Dicke model of 20 + 50 qubits

Qubits with Pauli matrices X, Y, Z form groups of N = 20 and 50, and Σₛ sums over group s. They couple to an untruncated mode through q = a + a† and yₛ = ΣₛXᵢ/√Nₛ. In units of a's quantum,
H = a†a + Σ₁Zᵢ + 2Σ₂Zᵢ + 0.3qy₁ + 0.4qy₂.
Enclose the ground energy E over all spin sectors, and ⟨q²⟩.

Bounds and percentage ranges are rounded outwards (lower ends down, upper ends up), and product states' energies are rounded up. Gaps and percentage errors come from the printed numbers.

With |A|² = A†A, a†a = |a − a†|²/4 + q²/4 − 1/2, so the commuting coordinates x = (q, y₁, y₂) have the potential xᵀKx/4, with K = [1, 0.6, 0.8; 0.6, 0, 0; 0.8, 0, 0]. The qubits' splittings are Δ = 2, 4. If each group were an oscillator (Holstein–Primakoff), the squared frequencies would be the eigenvalues of diag(1, 2, 4)(K + diag(0, 2, 4)), so z³ − 21z² + 80.72z − 42.24 = 0 and z ≈ 0.620, 4.21, 16.2. The unrounded roots estimate E as (Σ√z − 7)/2 − 120 ≈ −120.069657. A product state with ⟨X⟩ = 0, 0, and each mode in its best Gaussian state, gives E ≤ −120.000000. Ritz's method on 7936 permutation-symmetric states about it gives E ≤ −120.069544, a gain of C ≈ 0.0695.

From below, subtract |A|²/4 for one operator A on each mode and each qubit, as if the ground state were a Gaussian in x.
For a: A = (a − a†) + 0.896q + 0.21y₁ + 0.164y₂. Its commutator leaves (0.896 − 1)/2 = −0.052.
For a qubit of group 1: A = −icY + 1.416(X − y₁/√20) + (0.297q + 1.4y₁ − 0.008y₂)/√20. Its own X has the weight 1.416 + (1.4 − 1.416)/20 = 1.4152, so c = 2/1.4152 ≈ 1.4132278 makes the commutator supply Z. In the sum over the group, Σ(X − y/√N)² = N − y² and its cross terms cancel, so the group costs 20(c² + 1.416²)/4 ≤ 20.011345.
For a qubit of group 2: A = −icY + 2.001(X − y₂/√50) + (0.329q − 0.012y₁ + 1.993y₂)/√50. Its own X has the weight 2.001 + (1.993 − 2.001)/50 = 2.00084, so c = 4/2.00084 ≈ 1.99916035, and the cost is 50(c² + 2.001²)/4 ≤ 100.008039.
Let W's rows be the linear forms in x that end each A. What is left of K is
K + diag(0, 1.416², 2.001²) − WᵀW = [0.000734, −0.000012, −0.000265; −0.000012, 0.000812, 0.000676; −0.000265, 0.000676, 0.004992].
That is positive semidefinite, with the nonzero pivots 7.3e-4, 8.1e-4, 0.0043, so E ≥ −0.052 − 20.011345 − 100.008039 = −120.071384.

With more digits, and with parts of W left out:
restriction | lower bound | gap/C | time
no x in the mode's A (adiabatic) | −120.501 | 6.2 | 10 ms
W diagonal | −120.948 | 13 | 10 ms
no q in the qubits' A | −120.274 | 2.9 | 10 ms
no y in the mode's A | −120.094 | 0.35 | 10 ms
no restriction | −120.069595 | 7.3e-4 | 10 ms
The oscillator estimate is too low by 0.089% to 0.17% of C.

Re-optimized squares give H + 0.01q² ≥ −120.057646 and H − 0.01q² ≥ −120.081909. Subtracting E ≤ −120.069544 and dividing shows 1.1898 ≤ ⟨q²⟩ ≤ 1.2365 in the ground state, where a's vacuum has 1.

With one thing changed, and C taken afresh in each row:
change | product state's ⟨X⟩ | its energy | oscillator estimate | E | gap/C
mode–qubit couplings × 0.25 | 0, 0 | −120.0000000 | −120.0038997 | [−120.0039009, −120.0038994] | 3.8e-4
× 0.5 | 0, 0 | −120.0000000 | −120.0159087 | [−120.0159073, −120.0159040] | 2.1e-4
× 0.75 | 0, 0 | −120.000000 | −120.037075 | [−120.037060, −120.037047] | 3.5e-4
× 1.5 | 0, 0 | −120.00000 | −120.19797 | [−120.19700, −120.19602] | 0.0050
× 2 | 0.793, 0.481 | −123.367 | unstable | [−123.745, −123.519] | 1.5
each N × 4 | 0, 0 | −480.000000 | −480.069657 | [−480.069644, −480.069628] | 2.3e-4
each N × 20 | 0, 0 | −2400.000000 | −2400.069657 | [−2400.069676, −2400.069651] | 3.6e-4